Order of two Bloch levels at Γ in a body-centred cubic lattice with space group Ia3̄d

A particle in the infinite continuum has H = −∇² + V, with

V = −2.5 C₁ + C₂
C₁ = sin 3x sin 2y cos z − cos 3x sin y sin 2z + cyclic
C₂ = cos 4x + cos 4y + cos 4z

Lengths are in units of a/2π and energies of (2πħ/a)²/2m, for a cube of side a. Reciprocal vectors G = (h, j, l) have integer entries with h + j + l even, and |G|² = h² + j² + l².

At Bloch vector k = (0, 0, 0), sector A is odd under (x, y, z) → (z + π/2, y + π/2, x + π/2) and (z + π, −x, y). Sector B is even under (x, y + π, −z), and odd under (−z + π/2, y + π/2, −x + 3π/2) and (x + π, −y, z). Bound their lowest levels, E_A and E_B, and Δ = E_B − E_A. “+ cyclic” adds the two images, under x → y → z → x, of all the terms before it in its sum.

Bounds are rounded outwards (lower ones down, upper ones up), and each term in a sum's upper bound is rounded up. Percentages, and bounds on Δ for this V, come from the printed numbers.

Term by term V ≥ −(2.5×6 + 1×3) = −18, and subdividing the cell proves V ≥ v = −10.6.

Sector A has symmetrized waves of kinetic energy 2, 10, 12, …, of which eight are needed.

function | kinetic energy t | mean square
f₁ = sin(x + y) + sin(x − y) + cyclic | 2 | 3
f₂ = sin 3x cos y − cos 3x sin z + cyclic | 10 | 3/2
f₃ = sin 2x sin 2y sin 2z | 12 | 1/8
f₄ = cos 3x cos 2y sin z + sin 3x cos y cos 2z + cyclic | 14 | 3/4
f₅ = cos 4x sin y cos z + cyclic | 18 | 3/8
f₆ = sin(3x + 3y) + sin(3x − 3y) + cyclic | 18 | 3
f₇ = sin 5x cos y + cos 5x sin z + cyclic | 26 | 3/2
f₈ = cos 4x sin 3y cos z − cos 4x sin y cos 3z + cyclic | 26 | 3/4

C₁f₁ = (1/2) f₂ + 3 f₃ + f₄ − f₅ − (1/2) f₆ − (1/2) f₈
C₂f₁ = −f₂ + 2 f₅ + f₇
Vf₁ = −2.25 f₂ − 7.5 f₃ − 2.5 f₄ + 4.5 f₅ + 1.25 f₆ + f₇ + 1.25 f₈

So f₁ has energy θ = 2, and squared couplings (after normalization) w₂ = 2.25²/2 = 2.53125, w₃ = 7.5²/24 = 2.34375, w₄ = 2.5²/4 = 1.5625, w₅ = 4.5²/8 = 2.53125, w₆ = 1.25² = 1.5625, w₇ = 1²/2 = 0.5 and w₈ = 1.25²/4 = 0.390625. W = V − v is nonnegative with mean 10.6 in f₁, so Cauchy–Schwarz gives W ≥ |Wf₁⟩⟨Wf₁|/⟨f₁, Wf₁⟩ (Aronszajn). This rank-one term lifts the lowest level of −∇² + v from −8.6 to at least E, for any E between that and the next level, −0.6, at which Σ w/(t + v − E) ≤ 10.6²/(E + 8.6) − 10.6. At E = −1.38 the left side is 2.53125/0.78 + 2.34375/2.78 + 1.5625/4.78 + 4.09375/8.78 + 0.890625/16.78 ≤ 3.246 + 0.844 + 0.327 + 0.467 + 0.054 = 4.938 and the right is at least 4.962, so E_A ≥ −1.38. V averages −1.25 in f₂, so f₁ + u f₂ has energy (2 − 2.25 u + 4.375 u²)/(1 + 0.5 u²), and u = 0.32 gives E_A ≤ 1.65.

Sector B starts at t = 2, 4, 6, …, of which 14 are needed.

function | t | mean square
g₁ = sin x cos z | 2 | 1/4
g₂ = sin 2x sin y sin z + cos x cos y sin 2z | 6 | 1/4
g₃ = cos 2x sin 2y − sin 2y cos 2z | 8 | 1/2
g₄ = sin 3x cos z − sin x cos 3z | 10 | 1/2
g₅ = cos 2x sin 2y cos 2z | 12 | 1/8
g₆ = cos 3x cos y sin 2z − sin 2x sin y sin 3z | 14 | 1/4
g₇ = sin 2x sin 3y sin z − cos x cos 3y sin 2z | 14 | 1/4
g₈ = sin 4x sin y sin z − cos x cos y sin 4z | 18 | 1/4
g₉ = sin x cos 4y cos z | 18 | 1/8
g₁₀ = cos 4x sin 2y + sin 2y cos 4z | 20 | 1/2
g₁₁ = cos 3x cos 3y sin 2z + sin 2x sin 3y sin 3z | 22 | 1/4
g₁₂ = cos 4x sin 2y cos 2z − cos 2x sin 2y cos 4z | 24 | 1/4
g₁₃ = sin 5x cos z + sin x cos 5z | 26 | 1/2
g₁₄ = sin 4x sin y sin 3z + cos 3x cos y sin 4z | 26 | 1/4

C₁g₁ = (1/4) g₂ + (1/4) g₃ + (1/2) g₅ − (1/4) g₆ + (1/4) g₇ − (1/4) g₈ − (1/4) g₁₀ + (1/4) g₁₁ − (1/4) g₁₂ − (1/4) g₁₄
C₂g₁ = −(1/2) g₄ + g₉ + (1/2) g₁₃
Vg₁ = −0.625 g₂ − 0.625 g₃ − 0.5 g₄ − 1.25 g₅ + 0.625 g₆ − 0.625 g₇ + 0.625 g₈ + g₉ + 0.625 g₁₀ − 0.625 g₁₁ + 0.625 g₁₂ + 0.5 g₁₃ + 0.625 g₁₄

Here θ = 2, and w₂ = 0.625² = 0.390625, w₃ = 0.625²×2 = 0.78125, w₄ = 0.5²×2 = 0.5, w₅ = 1.25²/2 = 0.78125, w₆ = 0.625² = 0.390625, w₇ = 0.625² = 0.390625, w₈ = 0.625² = 0.390625, w₉ = 1²/2 = 0.5, w₁₀ = 0.625²×2 = 0.78125, w₁₁ = 0.625² = 0.390625, w₁₂ = 0.625² = 0.390625, w₁₃ = 0.5²×2 = 0.5 and w₁₄ = 0.625² = 0.390625. Now W has mean 10.6, and E = −6.61 lies between −8.6 and −6.6. The sum is 0.390625/2.01 + 0.78125/4.01 + 0.5/6.01 + 0.78125/8.01 + 0.78125/10.01 + 0.890625/14.01 + 0.78125/16.01 + 0.390625/18.01 + 0.390625/20.01 + 0.890625/22.01 ≤ 0.195 + 0.195 + 0.084 + 0.098 + 0.079 + 0.064 + 0.049 + 0.022 + 0.020 + 0.041 = 0.847, against 10.6²/1.99 − 10.6 ≥ 45.862, so E_B ≥ −6.61. V averages 0 in g₃, so g₁ + u g₃ has energy (2 − 2.5 u + 16 u²)/(1 + 2 u²), and u = 0.1 gives E_B ≤ 1.88.

So far −8.26 ≤ Δ ≤ 3.26, which leaves the order open. Now let P project on a sector's n functions of least kinetic energy, listed above or not. Ritz's upper bound ignores the rest. Schur's lower bound keeps the couplings to them, but lowers V to −10.6 among them. Aronszajn's lowers W = V + 10.6 ≥ 0 to WP(PWP)⁻¹PW, and also bounds the second level, which Temple's inequality needs.

sector | n | Ritz (upper) | Schur | Aronszajn | Temple | (upper − best lower)/splitting | time
A | 1 | 2.00 | −1.75 | −1.38 | no bound | 1169% | 4 ms
A | 3 | 1.32 | 0.03 | 0.18 | −2.38 | 394% | 5 ms
A | 8 | 0.831 | 0.789 | 0.792 | 0.680 | 13% | 5 ms
A | 19 | 0.8007 | 0.7991 | 0.7991 | 0.7905 | 0.55% | 6 ms
A | 42 | 0.799388 | 0.799369 | 0.799369 | 0.799180 | 0.0066% | 9 ms
A | 94 | 0.79937115 | 0.79937113 | 0.79937113 | 0.79937093 | 6.9×10⁻⁶% | 23 ms
B | 1 | 2.00 | −6.61 | −6.61 | no bound | 2979% | 4 ms
B | 3 | 1.85 | −2.81 | −2.71 | no bound | 1577% | 5 ms
B | 9 | 1.44 | 0.77 | 0.84 | −4.27 | 208% | 6 ms
B | 20 | 1.138 | 1.067 | 1.072 | 0.126 | 23% | 7 ms
B | 44 | 1.0927 | 1.0875 | 1.0877 | 0.9491 | 1.7% | 12 ms
B | 99 | 1.088495 | 1.088431 | 1.088432 | 1.085332 | 0.022% | 35 ms
B | 218 | 1.08843805 | 1.08843797 | 1.08843797 | 1.08843193 | 2.8×10⁻⁵% | 0.1 s

Hence 0.28906682 ≤ Δ ≤ 0.28906692, and A is lower. Among all the levels at this k (uncertified), E_B is shared by bands 6 to 8.

First-order perturbation theory gives Δ = 0, missing the splitting. Second order gives 2 − 2.53125/8 − 2.34375/10 − 1.5625/12 − 4.09375/16 − 0.890625/24 ≈ 1.026 for A, which is provably too high, by about 78% of |Δ|. For B it gives 2 − 0.390625/4 − 0.78125/6 − 0.5/8 − 0.78125/10 − 0.78125/12 − 0.890625/16 − 0.78125/18 − 0.390625/20 − 0.390625/22 − 0.890625/24 ≈ 1.393, which is provably too high, by about 105% of |Δ|.

By Hellmann–Feynman, ⟨C⟩ is a level's slope in that term's amplitude. Every term has mean 0 in f₁ and g₁. The means in the converged states are uncertified, and the last column is proved.

term | mean in state A | in state B | Δ without the term
C₁ | 0.77 | 0.74 | [−0.000001, 0.000001]
C₂ | −0.65 | −0.56 | [0.132, 0.133]